Five strictly correlated electrons in a row of four Gaussian dots

On a continuous line, the density ρ is a sum of normalized peaks, with weights 1.5 for exp(−x²), 1 for exp(−0.25(x − 3)²), 0.5 for exp(−2(x − 7)²) and 2 for exp(−(x − 9)²). Pairs at distance d repel with w = 1/(d + 1). V is the least mean repulsion of any plan, a joint distribution of the five positions with density ρ.

Bounds on the repulsion are rounded outwards (lower ones down, upper ones up), but the terms of a sum to the nearest. Gaps come from the printed numbers.

Let N(x) be the mean number to the left of x. For falling, convex w, Seidl's plan is optimal (Colombo, De Pascale and Di Marino): draw t uniformly from (0, 1), and put the electrons where N(x) = t, t + 1, t + 2, t + 3 and t + 4. It keeps the count in every interval as steady as whole numbers allow. Here the electrons' territories meet at x = 0.27, 3.00, 7.63 and 9.00.

To bound its energy, cut t into K equal slices. Since w is convex, a pair's mean repulsion in a slice is at least w at its mean distance (Jensen), and at most the chord of w there, drawn across all distances that the positions' ranges allow (w at the least, if they are unbounded). For K = 5, with the chords from unrounded positions:
t | ranges of the positions | mean positions | repulsion ≥ | ≤
0 to 0.2 | −∞ to −0.79, 0.27 to 0.53, 3.00 to 3.74, 7.63 to 8.11, 9.00 to 9.18 | −1.15, 0.40, 3.36, 7.89, 9.09 | 0.3922 + 0.1815 + 0.0996 + 0.0890 + 0.2525 + 0.1178 + 0.1032 + 0.1808 + 0.1486 + 0.4545 ≥ 2.019 | 2.167
0.2 to 0.4 | −0.79 to −0.45, 0.53 to 0.87, 3.74 to 4.81, 8.11 to 8.41, 9.18 to 9.37 | −0.610, 0.688, 4.218, 8.267, 9.273 | 0.4352 + 0.1716 + 0.1012 + 0.0919 + 0.2208 + 0.1166 + 0.1043 + 0.1981 + 0.1652 + 0.4985 ≥ 2.103 | 2.134
0.4 to 0.6 | −0.45 to −0.19, 0.87 to 1.43, 4.81 to 6.60, 8.41 to 8.63, 9.37 to 9.60 | −0.319, 1.116, 5.878, 8.522, 9.479 | 0.4107 + 0.1389 + 0.1016 + 0.0926 + 0.1736 + 0.1190 + 0.1068 + 0.2744 + 0.2173 + 0.5110 ≥ 2.145 | 2.206
0.6 to 0.8 | −0.19 to 0.04, 1.43 to 2.26, 6.60 to 7.11, 8.63 to 8.82, 9.60 to 9.91 | −0.08, 1.84, 6.87, 8.73, 9.74 | 0.3425 + 0.1258 + 0.1019 + 0.0924 + 0.1658 + 0.1267 + 0.1124 + 0.3497 + 0.2584 + 0.4975 ≥ 2.173 | 2.205
0.8 to 1 | 0.04 to 0.27, 2.26 to 3.00, 7.11 to 7.63, 8.82 to 9.00, 9.91 to ∞ | 0.1529, 2.6386, 7.3613, 8.9110, 10.2410 | 0.2869 + 0.1218 + 0.1025 + 0.0902 + 0.1747 + 0.1375 + 0.1162 + 0.3922 + 0.2578 + 0.4292 ≥ 2.109 | 2.283

Averaging over the slices, with the last upper bound standing for V in gap/V:
K | V ≥ | V ≤ | gap/V | time
1 | 2.05 | 4.27 | 105% | 0.02 s
2 | 2.10 | 2.56 | 22% | 0.03 s
5 | 2.1098 | 2.1990 | 4.2% | 0.07 s
20 | 2.1144 | 2.1236 | 0.43% | 0.2 s
100 | 2.11488 | 2.11581 | 0.044% | 1 s
500 | 2.114930 | 2.115052 | 0.0058% | 6 s

The dual certificate is the Kantorovich potential u, whose slope at x is the leftward force from the other electrons when one is at x. With u(−∞) = 0, uncertified and from unrounded positions:
x | ρ | N(x) | the others | u′ | u
−1 | 0.32 | 0.120 | 0.4, 3.4, 7.9, 9.1 | 0.22 | 0.83
0 | 0.88 | 0.767 | 2.1, 7.0, 8.8, 9.8 | 0.14 | 1.04
1 | 0.42 | 1.461 | −0.4, 5.5, 8.5, 9.4 | −0.12 | 1.00
2 | 0.24 | 1.736 | 0.0, 7.0, 8.8, 9.8 | −0.05 | 0.91
3 | 0.28 | 2.000 | 0.3, 7.6, 9.0, 12.0 | −0.01 | 0.89
4 | 0.22 | 2.260 | −0.7, 0.6, 8.2, 9.2 | −0.02 | 0.85
5 | 0.10 | 2.421 | −0.4, 0.9, 8.4, 9.4 | 0.02 | 0.85
6 | 0.084 | 2.494 | −0.3, 1.1, 8.5, 9.5 | 0.08 | 0.90
7 | 0.42 | 2.752 | 0.0, 2.1, 8.8, 9.8 | 0.15 | 1.02
8 | 0.47 | 3.146 | −0.9, 0.5, 3.5, 9.1 | 0.16 | 1.18
9 | 1.1 | 4.000 | 0.3, 3.0, 7.6, 12.0 | −0.15 | 1.31
10 | 0.42 | 4.843 | 0.1, 2.4, 7.2, 8.9 | −0.31 | 1.00

Moving the peaks, with their shapes fixed (K = 200):
centres | V ≥ | V ≤
0, 1.5, 3.5, 4.5 | 3.03197 | 3.03255
0, 2.25, 5.25, 6.75 | 2.47087 | 2.47131
0, 4.5, 10.5, 13.5 | 1.70073 | 1.70109
0, 6, 14, 18 | 1.47242 | 1.47283